Temple and Schur bounds for Cu₅ as a 5-site fragment of the triangular lattice

All 5 sites are Cu²⁺ (s = 1/2). H = Σ J Sᵢ·Sⱼ over 5 bonds (model values, cm⁻¹):
J = 44 on 1–3
J = 40 on 1–4, 2–5, 3–4, 4–5
Bound E(S), the lowest energy of total spin S, and find the ground state's spin.

Bounds are rounded outwards (lower ones down, upper ones up), and the squared elements w and the terms of Schur's sum are rounded up. Errors and differences come from the printed numbers.

With S(…) summing spins, H is H₀ = 44 S₁·S₃ + 40 S(1,3,5)·S₄ plus V = 40 S₂·S₅. If S(1,3), S(1,3,5) and S(1,3,4,5) have spins a, b and c, H₀ has Kambe's levels ε = 22 a(a+1) − 20 b(b+1) + 20 c(c+1) − 48. Also 40 S₂·S₅ ≥ −40×(1/2)×(1/2 + 1) = −30.

By Weyl, a sector's nth level is at least its nth ε − 30; ρ is this bound for n = 2. Its first Kambe state has ⟨H⟩ = η ≥ E, where each bond of V adds J × projection factors × the dot product of the groups it joins. V's squared elements w to other states follow from 6j symbols, and only nonzero ones are listed. Temple gives E ≥ η − Σw/(ρ − η) if η < ρ. The Schur complement gives E ≥ L if L < ρ and Σ w/(ε − 30 − L) ≤ η − L.

S = 1/2, 5 multiplets: (a, b, c) = (0, 1/2, 0) at ε = −63, (1, 3/2, 1) at −39, (0, 1/2, 1) at −23, (1, 1/2, 0) at −19, …
  η = −63 + 0 = −63, and ρ = −69.
  To (0, 1/2, 1) at −23: w = 40²×3/16 = 300
  Temple fails, as η ≥ ρ.
  Schur: L = −76.03 works, as 300/23.03 ≤ 13.027 ≤ 13.03.

S = 3/2, 4 multiplets: (a, b, c) = (1, 3/2, 1) at ε = −39, (0, 1/2, 1) at −23, (1, 1/2, 1) at 21, (1, 3/2, 2) at 41.
  η = −39 + 40×(5/12)×(1/2) = −92/3, between −30.667 and −30.666, and ρ = −53.
  To (1, 1/2, 1) at 21: w = 40²×1/72 < 22.23
  To (1, 3/2, 2) at 41: w = 40²×5/192 < 41.67
  Temple fails, as η ≥ ρ.
  Schur: L = −53.01 works, as 22.23/44.01 + 41.67/64.01 ≤ 0.506 + 0.651 = 1.157 ≤ 22.343. Only L < ρ stops L from rising, although V doesn't couple the first state to the second.

Diagonalization certifies −73.0001 ≤ E(1/2) ≤ −72.9999. Errors from that upper end, relative to η − E ≈ −63 + 72.9999 = 9.9999, with Schur and Ritz keeping the lowest Kambe states exactly:
  Weyl: ≥ −93 (200%)
  1 to 2 states: ≥ −76.03 (30%), ≤ −63 (100%)
  3 states: ≥ −73.0001 (<0.01%), ≤ −72.9999 (<0.01%)
Second-order perturbation theory, −63 − 300/40 ≈ −70.50, is too high by 25% of η − E.

For other spins Weyl gives E(5/2) ≥ 11 from (1, 3/2, 2). So S = 1/2 is lowest, by between −53.01 + 72.9999 = 19.9899 and −30.666 + 73.0001 = 42.3341 cm⁻¹.